The quadrupole moment Θ_zz of HAlF⁺ from energy bounds alone

HAlF⁺ is linear, in the order H–Al–F along z. It has Al–H = 1.55 Å and Al–F = 1.62 Å. Ĥ is the Coulomb Hamiltonian of 10 electrons (12 more are frozen) in 9 orbitals: 5σ² 6σ² 2π⁴ 7σ² of Hartree–Fock (RHF) in cc-pVDZ, and the 4 virtual combinations closest to the STO-3G space. Its rounded integrals define a finite-basis problem, not the continuum one. Energies are in mEh, with totals counted from E(RHF) = −341.693 Eh. The Fock levels are 5σ −1810 (91% on F), 6σ −931 (82% on F), 2π −880 (96% on F), 7σ −789 (50% on H), 3π −85 (95% on Al), 8σ −79 (62% on Al) and 9σ 374 (68% on Al). Percentages are uncertified weights of orbitals on atoms and, below, of vectors in excitations i → a of the RHF determinant (only the largest are listed).

ψ is the lowest of 1436 ¹A₁ states (in C₂v), and A is the quadrupole moment Θ_zz, ½Σq(3z² − r²) over all charges q, about the centre of nuclear charge (in ea₀²). Operators are projected on these states. Enclose ⟨A⟩ in ψ from the concavity of the lowest energy of Ĥ + λA, using a sharp floor under the second level and these trial states, found anew at each λ in fixed orbitals: configuration interaction with at most a given number of unpaired electrons, the seniority. Bounds are rounded outwards. Widths are taken from the printed bounds; other table entries, intermediate steps and diagnostics use unrounded values.

As exceptions, the worked example's bounds on ⟨A⟩, its δ, each λ* and ratios quoted in the text come from the printed numbers. The Ritz bound U is rounded up, and Temple's L down.

Shell by shell, RHF gives 47.180 (nuclei and frozen electrons) − 2×3.357 (5σ) − 2×4.604 (6σ) − 4×3.257 (2π) − 2×10.283 (7σ) ≈ −2.34. A's spectrum lies between A₋ = −24.5 and A₊ = 38.9. With ψ as a trial state, the lowest ¹A₁ level of Ĥ + λ(A + 2.3) obeys E₀(λ) ≤ E₀(0) + λ(⟨A⟩ + 2.3). So ⟨A⟩ is enclosed by a Ritz bound U ≥ E₀(0) and Temple's L = E − σ²/(β − E) ≤ E₀(±λ), where E and σ are a trial state's mean energy and spread. β is the second level (at λ = 0, 87% 2π → 3π) rounded down, and is proved by an untimed Cholesky factorization after lifting the lowest state. λ is in mEh per ea₀².

Seniority 2 (546 functions) has U = −25.5. At λ = 20, L = −76.65 − 146.77²/(378 + 76.65) ≈ −124.1, so ⟨A⟩ ≥ −2.3 + (−124.1 + 25.5)/20 ≈ −8. At λ = −20, L = −89.76 − 182.28²/(254 + 89.76) ≈ −186.5, so ⟨A⟩ ≤ −2.3 + (−25.5 + 186.5)/20 ≈ 6.
λ | E | σ | β | L | ⟨A⟩
−50 | −393.3 | 227 | −161 | −616.1 | ≤ 10
−20 | −89.8 | 182 | 254 | −186.5 | ≤ 6
−10 | −42.5 | 176 | 331 | −125.9 | ≤ 8
−5 | −30.3 | 173 | 358 | −107.2 | ≤ 15
0 | −25.6 | 168 | 376 | −96.1 | –
5 | −28.1 | 163 | 387 | −92.1 | ≥ −16
10 | −37.8 | 157 | 391 | −95.4 | ≥ −10
20 | −76.7 | 147 | 378 | −124.1 | ≥ −8
50 | −315.9 | 169 | 187 | −372.6 | ≥ −10

Summed over excited states, the uncertified curvature −E₀″(0) is χ = 2×2.79²/425 (45% 2π → 3π) + 2×6.29²/478 (68% 7σ → 8σ) + 2×3.00²/764 (58% 2π 7σ → 3π 8σ) + 2×2.87²/811 (30% 7σ → 9σ) + … ≈ 0.290. If the uncertainty δ = U − L(0) = 70.6 and χ stayed constant, ±λ would give a width of 2δ/λ + χλ, which is least, 13, at λ* = √(141.2/0.290) ≈ 22. Of the actual 14, rounding aside, about 45% comes from curvature, 42% from the errors of L and the rest from the error of U. Upper bounds E cannot replace L: doing so at λ = ±1 would claim [−2.24, −1.95], and miss the true −1.84.

For each trial space, trying round λ in a range set by λ*, the excitation gap and A's spread, and with the width in units of 0.496, the distance from RHF's −2.337 to the uncertified true −1.841:
trial | dimension | ms each | δ | λ* | best λ tried | lower | upper | width
RHF | 1 | <0.1 | 160 | 33 | ±20 | −17 | 19 | 73
seniority 0 | 126 | 1 | 120 | 29 | ±20 | −14 | 14 | 56
seniority 2 | 546 | 18 | 71 | 22 | ±20 | −8 | 6 | 28
seniority 4 | 1066 | 150 | 4.5 | 5.6 | ±5 | −3.6 | −0.2 | 6.9
seniority 6 | 1366 | 490 | 0.058 | 0.63 | ±0.5 | −2.03 | −1.64 | 0.79

From seniority 2 to seniority 6, δ shrinks 1200-fold and the width 36-fold. The RHF value, −2.337, is first excluded by seniority 6, and that proves that correlation in this space raises ⟨A⟩ by 0.30 to 0.70 ea₀². ⟨A⟩ is negative, as seniority 4 is the first to prove. Of the uncertified shift, 0.496, changes of occupation (chiefly 6σ −0.017, 2π −0.018, 7σ −0.036, 3π +0.021 and 8σ +0.039) supply 0.224. The other 0.272 is off-diagonal, A_pq times the density matrix, with its largest terms from 2π–3π (4×1.11×0.0415 ≈ 0.18), 6σ–8σ (2×2.31×0.0334 ≈ 0.15) and 7σ–9σ (2×3.91×(−0.0142) ≈ −0.11).

Varying Al–H, with new orbitals but λ kept near its best value above, seniority 6 gives:
Al–H | RHF value | β − U | δ | λ | lower | upper
1.30 Å | −2.97 | 419 | 0.087 | ±1 | −2.61 | −2.24
1.55 Å | −2.34 | 419 | 0.058 | ±0.5 | −2.03 | −1.64
1.80 Å | −1.41 | 406 | 0.044 | ±0.5 | −1.27 | −0.86
2.10 Å | 0.3 | 364 | 0.037 | ±0.5 | −0.21 | 0.28
2.50 Å | 3.76 | 291 | 0.054 | ±0.5 | 0.97 | 1.72

So ⟨A⟩ rises at each step from 1.30 Å to 2.50 Å, and it has opposite signs at 1.80 Å and 2.50 Å.